Two-dimensional He in a trap, odd under reflection: a lower bound from the local energy, built term by term

Electrons 1 and 2 move in the xy plane around a fixed nucleus of charge 2. Their distances from it are a and b, and from each other u, and ∇ acts on the coordinates of both. A harmonic trap of frequency 1 pulls both towards the nucleus. E is the lowest level with orbital angular momentum 0 whose spatial wave function is odd under y → −y. In atomic units
  H = −∇²/2 + V, with V = −2/a − 2/b + 1/u + a²/2 + b²/2.
A large variational calculation gives E ≈ 0.59118 (computed). The task is to prove a lower bound without a basis set.

Use Hylleraas's coordinates s = a + b, t = a − b and u. Let p = ab, and let c = (a² + b² − u²)/(2ab) be the cosine of the angle at the nucleus. So V = 1/u − 2s/p + s²/4 + t²/4, and the configurations are |t| ≤ u ≤ s. The Cartesian coordinates x₁, y₁, x₂, y₂ are measured from the nucleus. The lowest state is unique and has no nodes beyond those that its symmetry forces, so it is χ times a function of s, t and u that is even in t, where χ = x₁y₂ − y₁x₂. As ∇²χ = 0, ∇²(χf) = χΔf, where Δf = ∇²f + 2∇χ·∇f/χ. Then
  |∇s|² = 2, |∇t|² = 2, |∇u|² = 2, ∇s·∇t = 0, ∇s·∇u = s(1 − c)/u, ∇t·∇u = t(1 + c)/u, Δs = 3s/p, Δt = −3t/p, Δu = 6/u.

The local energy of φ = χ exp(−S) is
  W = Hφ/φ = V + ΔS/2 − |∇S|²/2.
For any state ψ of this form, integration by parts gives ⟨ψ|H − W|ψ⟩ = ∫|∇ψ − ψ∇φ/φ|²/2 ≥ 0, so E ≥ inf W (Barta's inequality). Here S must be finite inside the region. It may have cusps, but no kink across a surface, which would add a delta function to W. W is concave in the coefficients of S, so optimizing them is a convex problem with one constraint for each configuration, and only a few constraints are active. Adding a multiple of f to S changes W at the rate Δf/2 − ∇S·∇f. It can raise the best bound by at most its coefficient times the sum of these rates, weighted by the active constraints' Lagrange multipliers. Limits are for ε → 0⁺. Where W diverges, the constraint is that its leading coefficient is not negative, and the rates are those of that coefficient. The rates use the printed coefficients. Multipliers and optimized values are only computed. The multipliers add up to 1, apart from those where W diverges, and negligible ones are left out. “Proved” means that W ≥ the bound, with its denominators cleared, was verified rigorously for all configurations by Bernstein subdivision. Proved bounds are rounded down, and the gaps and their percentages come from the bounds and E as printed.

Start with S = αs + βu + γ(a² + b²), for which
  W = (3β + 1)/u + 8γ − β² + (3α − 4)s/(2p) + s²/4 + t²/4 − (α + γa + γb)² − (γa − γb)² − βs(1 − c)(α + γa + γb)/u − βt(1 + c)(γa − γb)/u.
With γ = 0.26, β = −0.16 and α = 1.34, E ≥ 0.386 is proved, which leaves a gap of 0.21 to the computed E.
At the optimum, the active constraints are:
  (1) s = 2.21, t = 0, u = 1.41 (79° apart as seen from the nucleus): multiplier 1
  (2) s = 1 + ε, t = 1, u = 1 (electron 2 at the nucleus, in line on the same side of the nucleus): εW → 3α − 4, multiplier 0.3
Constraint (1) lies on t = 0, where
  W = −β²(s² − u²)/s² + 2(3α − 4)/s + (3β + 1)/u + 8γ + s²/4 − (α + βu/s + γs)².

Each new term comes from a scan of simple ones, with constants sized from the variational wave function. Every candidate in turn is added, with all the coefficients roughly optimized, and one is picked by how much of the gap it closes, with a penalty for a long Δf. The other candidates shown are sampled afterwards, favouring those that gain, but leaving out any that beat it or nearly tie. Pairs of the candidates shown are tried too, though some may be skipped. A pair is kept only if it looks clearly better than those tried that include the term picked and have no tiny coefficient. The search also tries dropping a term that it added earlier, or changing any constant in it. These tries are reported only when they are adopted.

Round 1. About 90 candidates are tried for a term δf, including these:
  f = ln(5 + s² + t²), Δf = 8(20 + 3s² + 3t²)/(5 + s² + t²)².
  f = t²/(3 + u²), Δf = 4/(3 + u²) − 6t²/(p(3 + u²)) − 8t²(3 + c)/(3 + u²)² + 16t²u²/(3 + u²)³.
  f = t²/(1 + u²), Δf = 4/(1 + u²) − 6t²/(p(1 + u²)) − 8t²(3 + c)/(1 + u²)² + 16t²u²/(1 + u²)³.
  f = u², Δf = 16.
With all the coefficients optimized again:
  f | rates at (1), (2) | weighted sum | best δ | bound
  ln(5 + s² + t²) | −0.20, 0 | −0.2 | −0.48 | 0.485
  t²/(3 + u²) | 0.40, −1.5 | −0.05 | no gain (meaning under about 1% of what is left to gain)
  t²/(1 + u²) | 0.67, −3 | −0.23 | no gain
  u² | 2.0, 0 | 2 | 0.019 | 0.429
Keep ln(5 + s² + t²), so that S = αs + βu + γ(a² + b²) + δ ln(5 + s² + t²).
With δ = −0.48, γ = 0.356, β = −0.15 and α = 1.335, E ≥ 0.484 is proved, which leaves a gap of 0.11.
At the optimum, the active constraints are:
  (1) s = 2.77, t = 0, u = 1.55 (68° apart as seen from the nucleus): multiplier 0.49
  (2) s = 1.57, t = 0, u = 1.3 (112° apart as seen from the nucleus): multiplier 0.46
  (3) s = 1.1, t = 0.9, u = 0.9 (in line on the same side of the nucleus): multiplier 0.05

Round 2. About 90 candidates are tried for a term ηf, including these:
  f = 1/(10 + s + u), Δf = −6/(u(10 + s + u)²) − 3s/(p(10 + s + u)²) + 8/(10 + s + u)³ + 4s(1 − c)/(u(10 + s + u)³).
  f = t²/s, Δf = 4/s + 4t²/s³ − 9t²/(sp).
  f = t²u/(0.5 + s)³, Δf = 2t²(5 + 2c)/(u(0.5 + s)³) + 4u/(0.5 + s)³ − 6t²u/(p(0.5 + s)³) + 6st²(c − 1)/(u(0.5 + s)⁴) − 9st²u/(p(0.5 + s)⁴) + 24t²u/(0.5 + s)⁵.
  f = u².
  f = u²/(s + u), Δf = 16/(s + u) − 4s(1 − c)/(s + u)² − 14u/(s + u)² − 3su²/(p(s + u)²) + 4su(1 − c)/(s + u)³ + 8u²/(s + u)³.
  f = ln(10 + s + u), Δf = 6/(u(10 + s + u)) + 3s/(p(10 + s + u)) − 4/(10 + s + u)² − 2s(1 − c)/(u(10 + s + u)²).
  f = ln(1 + u²), Δf = 16/(1 + u²) − 8u²/(1 + u²)².
With all the coefficients optimized again:
  f | rates at (1), (2), (3) | weighted sum | best η | bound
  1/(10 + s + u) | 0.0120, 0.000462, −0.113 | 0.00044 | no gain
  t²/s | 0.72, 1.3, −28 | −0.45 | −0.028 | 0.490
  t²u/(0.5 + s)³ | 0.089, 0.29, −7.0 | −0.17 | no gain
  u² | 1.6, 1.5, 7.8 | 1.9 | 0.014 | 0.507
  u²/(s + u) | 0.30, −0.21, 0.061 | 0.053 | 0.030 | 0.486
  ln(10 + s + u) | −0.156, 0.0161, 1.37 | −0.00053 | no gain
  ln(1 + u²) | −0.36, −0.38, 3.3 | −0.19 | −0.12 | 0.503
Keep u², so that S = αs + βu + γ(a² + b²) + δ ln(5 + s² + t²) + ηu².
With η = 0.014, δ = −0.5, γ = 0.356, β = −0.19 and α = 1.345, E ≥ 0.503 is proved, which leaves a gap of 0.088.
At the optimum, the active constraints are:
  (1) s = 2.69, t = 0, u = 1.72 (79° apart as seen from the nucleus): multiplier 0.4
  (2) s = 1.64, t = 0, u = 1.33 (108° apart as seen from the nucleus): multiplier 0.35
  (3) s = 1.31, t = 0.82, u = 0.82 (in line on the same side of the nucleus): multiplier 0.17
  (4) s = 3.3, t = 0, u = 3.3 (in line on opposite sides of the nucleus): multiplier 0.08
Constraint (4) lies on s = u, t = 0, where
  W = (6α + 3β − 7)/u + 8γ + 8η + u²/4 + 16δ/(5 + u²) − 4δu²/(5 + u²)² − (α + β + γu + 2ηu + 2δu/(5 + u²))².

Round 3. About 90 candidates are tried for a term ζf, including these:
  f = t²/(0.5 + s), Δf = 4/(0.5 + s) − 6t²/(p(0.5 + s)) − 3st²/(p(0.5 + s)²) + 4t²/(0.5 + s)³.
  f = u³/(0.5 + s)³, Δf = 30u/(0.5 + s)³ − 18su(1 − c)/(0.5 + s)⁴ − 9su³/(p(0.5 + s)⁴) + 24u³/(0.5 + s)⁵.
  f = ln(1 + t²), Δf = 4/(1 + t²) − 6t²/(p(1 + t²)) − 8t²/(1 + t²)².
  f = u²/(0.5 + s)², Δf = 16/(0.5 + s)² − 8s(1 − c)/(0.5 + s)³ − 6su²/(p(0.5 + s)³) + 12u²/(0.5 + s)⁴.
  f = t²/u, Δf = −2t²(3 + 2c)/u³ + 4/u − 6t²/(up).
  f = u²/(2 + u), Δf = 16/(2 + u) − 14u/(2 + u)² + 4u²/(2 + u)³.
  f = t⁴/s³, Δf = 24t²/s³ + 24t⁴/s⁵ − 21t⁴/(s³p).
With all the coefficients optimized again:
  f | rates at (1), (2), (3), (4) | weighted sum | best ζ | bound
  t²/(0.5 + s) | 0.627, 0.935, −3.84, 0.526 | −0.033 | no gain
  u³/(0.5 + s)³ | 0.26, −0.068, 1.7, −0.78 | 0.31 | 0.0075 | 0.509
  ln(1 + t²) | 2, 2, −4.4, 2 | 0.91 | 0.028 | 0.522
  u²/(0.5 + s)² | 0.20, −0.24, 1.8, −0.60 | 0.25 | 0.018 | 0.510
  t²/u | 1.2, 1.5, −13, 0.61 | −1.2 | −0.011 | 0.514
  u²/(2 + u) | −0.30, 0.075, 2.2, −3.0 | 0.040 | 0.048 | 0.508
  t⁴/s³ | 0, 0, −1.6, 0 | −0.27 | −0.027 | 0.510
Keep ln(1 + t²), so that S = αs + βu + γ(a² + b²) + δ ln(5 + s² + t²) + ηu² + ζ ln(1 + t²).
With ζ = 0.03, η = 0.012, δ = −0.6, γ = 0.355, β = −0.171 and α = 1.392, E ≥ 0.52 is proved, which leaves a gap of 0.071.
At the optimum, the active constraints are:
  (1) s = 1.58, t = 0, u = 1.5 (143° apart as seen from the nucleus): multiplier 0.35
  (2) s = 2.85, t = 0.5, u = 1.89 (81° apart as seen from the nucleus): multiplier 0.31
  (3) s = 1.63, t = 0.93, u = 0.93 (in line on the same side of the nucleus): multiplier 0.28
  (4) s = 3.3, t = 0.4, u = 3.3 (in line on opposite sides of the nucleus): multiplier 0.06

Round 4. About 80 candidates are tried for a term κf, including these:
  f = s², Δf = 4 + 6s²/p.
  f = t²u/(0.5 + s)³.
  f = t²u/(2 + s)³, Δf = 2t²(5 + 2c)/(u(2 + s)³) + 4u/(2 + s)³ − 6t²u/(p(2 + s)³) + 6st²(c − 1)/(u(2 + s)⁴) − 9st²u/(p(2 + s)⁴) + 24t²u/(2 + s)⁵.
  f = ln(3 + s + u), Δf = 6/(u(3 + s + u)) + 3s/(p(3 + s + u)) − 4/(3 + s + u)² − 2s(1 − c)/(u(3 + s + u)²).
  f = t²/u.
  f = t²/s.
With all the coefficients optimized again:
  f | rates at (1), (2), (3), (4) | weighted sum | best κ | bound
  s² | 4.07, −9.19, 8.44, −15.2 | 0.027 | no gain
  t²u/(0.5 + s)³ | 0.33, 0.097, 0.25, 0.11 | 0.22 | 0.033 | 0.528
  t²u/(2 + s)³ | 0.065, 0.028, 0.042, 0.037 | 0.045 | 0.19 | 0.529
  ln(3 + s + u) | −0.155, −0.430, 0.842, −0.684 | 0.0072 | no gain
  t²/u | 1.3, 0.77, −9.6, 0.55 | −2.0 | −0.019 | 0.540
  t²/s | 1.3, 0.55, −2.8, 0.53 | −0.13 | −0.036 | 0.525
Keep t²/u, so that S = αs + βu + γ(a² + b²) + δ ln(5 + s² + t²) + ηu² + ζ ln(1 + t²) + κt²/u.
With κ = −0.02, ζ = 0.03, η = 0.016, δ = −0.45, γ = 0.354, β = −0.194 and α = 1.3234, E ≥ 0.539 is proved, which leaves a gap of 0.052.
At the optimum, the active constraints are:
  (1) s = 1.6, t = 0.43, u = 1.14 (86° apart as seen from the nucleus): multiplier 0.543
  (2) s = 2.5, t = 0.51, u = 1.43 (66° apart as seen from the nucleus): multiplier 0.33
  (3) s = 3.46, t = 0.43, u = 3.46 (in line on opposite sides of the nucleus): multiplier 0.12
  (4) s = 1.1, t = 1, u = 1 (in line on the same side of the nucleus): multiplier 0.007
  (5) s = 1 + ε, t = 1, u = 1 (electron 2 at the nucleus, in line on the same side of the nucleus): εW → 3α − 3ζ − 6κ − 4, multiplier 0.043

Round 5. Try other constants in the term ln(1 + t²), written as ln(k + t²):
  k = 0.2: 0.526
  k = 0.5: 0.534
  k = 3: 0.549
  k = 5: 0.543
Keep k = 3, so that S = αs + βu + γ(a² + b²) + δ ln(5 + s² + t²) + ηu² + ζ ln(3 + t²) + κt²/u.
With κ = −0.04, ζ = 0.16, η = 0.017, δ = −0.48, γ = 0.35, β = −0.197 and α = 1.347, E ≥ 0.547 is proved, which leaves a gap of 0.044.
At the optimum, the active constraints are:
  (1) s = 1.63, t = 0.37, u = 1.14 (86° apart as seen from the nucleus): multiplier 0.55
  (2) s = 2.42, t = 0.67, u = 1.45 (67° apart as seen from the nucleus): multiplier 0.34
  (3) s = 3.55, t = 0.73, u = 3.55 (in line on opposite sides of the nucleus): multiplier 0.11
  (4) s = 2 + ε, t = 2, u = 2 (electron 2 at the nucleus, in line on the same side of the nucleus): εW → 3α − 12ζ/7 − 6κ − 4, multiplier 0.11

Round 6. About 80 candidates are tried for a term νf, including these:
  f = u²/s, Δf = 4(3 + c)/s + 4u²/s³ − 3u²/(sp).
  f = u²/(5 + s)², Δf = 16/(5 + s)² − 8s(1 − c)/(5 + s)³ − 6su²/(p(5 + s)³) + 12u²/(5 + s)⁴.
  f = ln(3 + u²), Δf = 16/(3 + u²) − 8u²/(3 + u²)².
  f = t²/(2 + s)², Δf = 4/(2 + s)² − 6t²/(p(2 + s)²) − 6st²/(p(2 + s)³) + 12t²/(2 + s)⁴.
  f = t²/s.
  f = u²/(2 + s)², Δf = 16/(2 + s)² − 8s(1 − c)/(2 + s)³ − 6su²/(p(2 + s)³) + 12u²/(2 + s)⁴.
With all the coefficients optimized again:
  f | rates at (1), (2), (3), (4) | weighted sum | best ν | bound
  u²/s | 1.27, 1.26, −4.73, −3 | 0.28 | 0.014 | 0.552
  u²/(5 + s)² | 0.056, 0.048, −0.26, −0.070 | 0.011 | 0.69 | 0.554
  ln(3 + u²) | 0.52, 0.18, −1.8, 0 | 0.15 | 0.14 | 0.567
  t²/(2 + s)² | 0.096, 0.049, 0.044, −1.1 | −0.047 | −0.19 | 0.555
  t²/s | 0.79, 0.39, 0.34, −9 | −0.39 | −0.020 | 0.555
  u²/(2 + s)² | 0.15, 0.15, −0.47, −0.38 | 0.04 | 0.13 | 0.553
Keep ln(3 + u²), so that S = αs + βu + γ(a² + b²) + δ ln(5 + s² + t²) + ηu² + ζ ln(3 + t²) + κt²/u + ν ln(3 + u²).
With ν = 0.14, κ = −0.024, ζ = 0.14, η = 0.02, δ = −0.53, γ = 0.349, β = −0.287 and α = 1.367, E ≥ 0.566 is proved, which leaves a gap of 0.025.
The search went further, but those steps are left out, as each gained little or was not proved.

In all, S = 1.367s − 0.287u + 0.349(a² + b²) − 0.53 ln(5 + s² + t²) + 0.02u² + 0.14 ln(3 + t²) − 0.024t²/u + 0.14 ln(3 + u²)
gives E ≥ 0.566. The gap is 12% of the first one. Optimized, all the terms give 0.567, and leaving out one that was added earlier would give:
  without ln(5 + s² + t²): 0.483
  without u²: 0.539
  without ln(3 + t²): 0.524
  without t²/u: 0.521